Anisotropic Rabi model with a Kerr term: lowest level of a sector

A doublet (σz = ±1, σ₊ = σ₋† = |↑⟩⟨↓|) couples to an untruncated oscillator a. In units of a's quantum,
H = a†a + 2.5σz + 0.1a†²a² + 0.8(aσ₊ + a†σ₋) + 0.4(a†σ₊ + aσ₋).
Enclose the lowest energy E among the states that H connects to |0,↓⟩ (no quanta).

Bounds are rounded outwards (lower ones down, upper ones up). Gaps, misses and percentage errors come from the printed numbers.

aσ₊ annihilates |0,↓⟩, and a†σ₊ and a†σ₋ alternately generate |0,↓⟩, |1,↑⟩, |2,↓⟩, |3,↑⟩, |4,↓⟩, …. In this chain d(n) = ⟨n|H|n⟩ and β(n) = ⟨n−1|H|n⟩², counting sites from 0.
|2j,↓⟩: d(2j) = 2j − 2.5 + 0.1(2j)(2j−1) = 0.4j² + 1.8j − 2.5, β(2j) = 0.64(2j).
|2j+1,↑⟩: d(2j+1) = (2j+1) + 2.5 + 0.1(2j+1)(2j) = 0.4j² + 2.2j + 3.5, β(2j+1) = 0.16(2j+1).
Thus d = −2.5, 3.5, −0.3, 6.1, 2.7, 9.5, 6.5, 13.7, … and β = 0, 0.16, 1.28, 0.48, 2.56, 0.8, 3.84, 1.12, ….

For any weight q > 0, a link can lower the energy by at most qψ(n)² + (β/q)ψ(n−1)², by a completed square. So H ≥ diag R, with R(n) = d(n) − q(n) − β(n+1)/q(n+1) and q(0) = 0. The weights q(2j) = 2j and q(2j+1) = 2(2j+1) give
R(2j) = 0.4j² + 1.8j − 2.5 − 2j − 0.08 = 0.4j² − 0.2j − 2.58,
R(2j+1) = 0.4j² + 2.2j + 3.5 − 2(2j+1) − 0.64 = 0.4j² − 1.8j + 0.86.
So R = −2.58, 0.86, −2.38, −0.54, −1.38, … and E ≥ R(0) = −2.58.

Now keep sites 0 to 3 exact. For the tail, q(2j) = 2j and q(2j+1) = 2j+1 give
R(2j) = 0.4j² + 1.8j − 2.5 − 2j − 0.16 = 0.4j² − 0.2j − 2.66,
R(2j+1) = 0.4j² + 2.2j + 3.5 − (2j+1) − 0.64 = 0.4j² + 0.2j + 1.86.
Beyond site 3, R(n) ≥ R(4) = −1.46 ≥ x = −2.5296, so there the pivots of H − x, eliminated inwards by p(n) = d(n) − x − β(n+1)/p(n+1), are at least q(n). From q(4) = 4, rounding down:
p(3): 8.6296 − 2.56/4 → 7.9896
p(2): 2.2296 − 0.48/7.9896 → 2.1695
p(1): 6.0296 − 1.28/2.1695 → 5.4396
p(0): 0.0296 − 0.16/5.4396 → 0.0001
All are positive, so E ≥ −2.5296. The state ψ = (200, −15, 8, −1) has Σψ² = 40290 and Σdψ² = −100000 + 787.5 − 19.2 + 6.1 = −99225.6, and the links subtract 2(3000√0.16 + 120√1.28 + 8√0.48) ≥ 2682.6, so ⟨H⟩ ≤ (−99225.6 − 2682.6)/40290 ≤ −2.5293.

The coupling lowers the level by S = d(0) − E ≈ 0.0294. Each row is a separate certificate, whose pivots keep more digits than the worked ones.
last site kept | lower (pivots) | upper (chain cut there) | gap/S | time
1 | −2.5297 | −2.5265 | 0.11 | 4 ms
2 | −2.52957 | −2.52932 | 0.0085 | 3 ms
3 | −2.5294152 | −2.5294086 | 2.2e-4 | 3 ms
4 | −2.52941370 | −2.52941353 | 5.8e-6 | 3 ms
5 | −2.5294136055 | −2.5294136016 | 1.3e-7 | 4 ms

The bound −2.58 misses by 172% of S, of which 37% is ⟨R⟩ − R(0) and 63% the dropped squares. Uncertified, ⟨a†a⟩ ≈ 0.00832 and ⟨σz⟩ ≈ −0.989.

Second-order perturbation theory about site 0 gives −2.5 − 0.16/6 ≈ −2.526667, which is too high by 9.3% of S. Fourth order adds (0.16/6²)(0.16/6 − 1.28/2.2) ≈ −0.002467, and the sum, −2.529134, is too high by 0.95% of S. Without the odd links (rotating-wave approximation) the lowest level is the unpaired |0,↓⟩, at −2.5, which is too high by 100% of S.

With the couplings scaled by λ, new round weights, and the miss and S taken from each row's upper bound:
λ | bound from the least R | E | its miss/S
0.25 | −2.50500 | [−2.50168, −2.50167] | 199%
0.5 | −2.52000 | [−2.50683, −2.50682] | 193%
1.5 | −2.6800 | [−2.5762, −2.5761] | 137%
2 | −2.900 | [−2.673, −2.672] | 133%
3 | −3.600 | [−3.365, −3.364] | 27%